A characteristic polynomial for the spin-1/2 XXZ model on a triangle with three tails

The bonds ⟨ij⟩ are 1–2, 1–3, 1–4, 2–3, 2–5, 3–6. H = Σ J [Δ SᵢᶻSⱼᶻ − SᵢˣSⱼˣ − SᵢʸSⱼʸ], in the sector whose total Sᶻ is N below its maximum. Enclose the lowest eigenvalue E₀ for
  (a) N = 3; J = 4 on 1–2, 1–3, 2–3 and 8 elsewhere; Δ = 1
  (b) N = 3; J = 4; Δ = 4

Bounds are rounded outwards (lower ones down, upper ones up). Percentages come from the rounded numbers as printed.

(a) No off-diagonal element is positive, so by Perron–Frobenius some ground state is nonnegative and has every symmetry. Up to the site permutations (1 2 3)(4 5 6) and (1 2)(4 5), and flipping all spins, the amplitudes (with their weights) are ψ₁ on ↓↓↓↑↑↑ (2), ψ₂ on ↓↓↑↓↑↑ (12), ψ₃ on ↓↓↑↑↑↓ (6). The weight w counts the configurations that share an amplitude. H is symmetric for the squared norm Σ wψ², and ⟨H⟩ = Σ wψ(Hψ)/Σ wψ². On the amplitudes, H acts as
  (Hψ)₁ = −3ψ₁ − 12ψ₃
  (Hψ)₂ = −5ψ₂ − 2ψ₃
  (Hψ)₃ = −4ψ₁ − 4ψ₂ − 15ψ₃
The sums of the principal minors, size by size, are −3 − 5 − 15 = −23; 15 − 3 + 67 = 79; 39. So q(x) = det(x − H) = x³ + 23x² + 79x − 39.

Expand about a whole number just below the spectrum: q(−19 + u) = u³ − 34u² + 288u − 96. The roots u are real because H is Hermitian, and positive because the signs alternate. With cₖ the coefficient of uᵏ, Σ 1/u = −c₁/c₀ and Σ 1/u² = (c₁² − 2c₀c₂)/c₀², and each sum exceeds the term of the lowest root. Σ 1/u = 3 gives E₀ ≥ −18.6667 (Newton's step), and Σ 1/u² = (288² − 2·96·34)/96² gives E₀ ≥ −19 + 96/√76416 ≥ −18.6528. The quotient of the sums is a weighted mean of the roots, so E₀ ≤ −19 + 288·96/76416 ≤ −18.6381. The trial state ψ = (5, 1, 7) has Hψ = (−99, −19, −129) and ⟨H⟩ = (−990 − 228 − 5418)/(50 + 12 + 294) = −1659/89 ≤ −18.6404.

Hence −18.6528 ≤ E₀ ≤ −18.6404, a gap of 0.11% of the trial energy's depth below the best unsymmetrized configuration (at −7). Numerically (uncertified) E₀ ≈ −18.6526, so the upper bound has 98% of the slack.

(b) Now
  (Hψ)₁ = −6ψ₃
  (Hψ)₂ = −4ψ₂ − 2ψ₃
  (Hψ)₃ = −2ψ₁ − 4ψ₂ − 20ψ₃
The minors add to −4 − 20 = −24; −12 + 72 = 60; 48. So q(x) = x³ + 24x² + 60x − 48.

Now q(−22 + u) = u³ − 42u² + 456u − 400. Σ 1/u = 57/50 gives E₀ ≥ −21.1229, and Σ 1/u² = (456² − 2·400·42)/400² gives E₀ ≥ −22 + 400/√174336 ≥ −21.0420. Their quotient gives E₀ ≤ −22 + 456·400/174336 ≤ −20.9537. The trial state ψ = (2, 1, 8) has Hψ = (−48, −20, −168) and ⟨H⟩ = (−192 − 240 − 8064)/(8 + 12 + 384) = −2124/101 ≤ −21.0297.

Hence −21.0420 ≤ E₀ ≤ −21.0297, a gap of 0.24% of the trial energy's depth below the best unsymmetrized configuration (at −16). Numerically E₀ ≈ −21.0398, so the upper bound has 82% of the slack.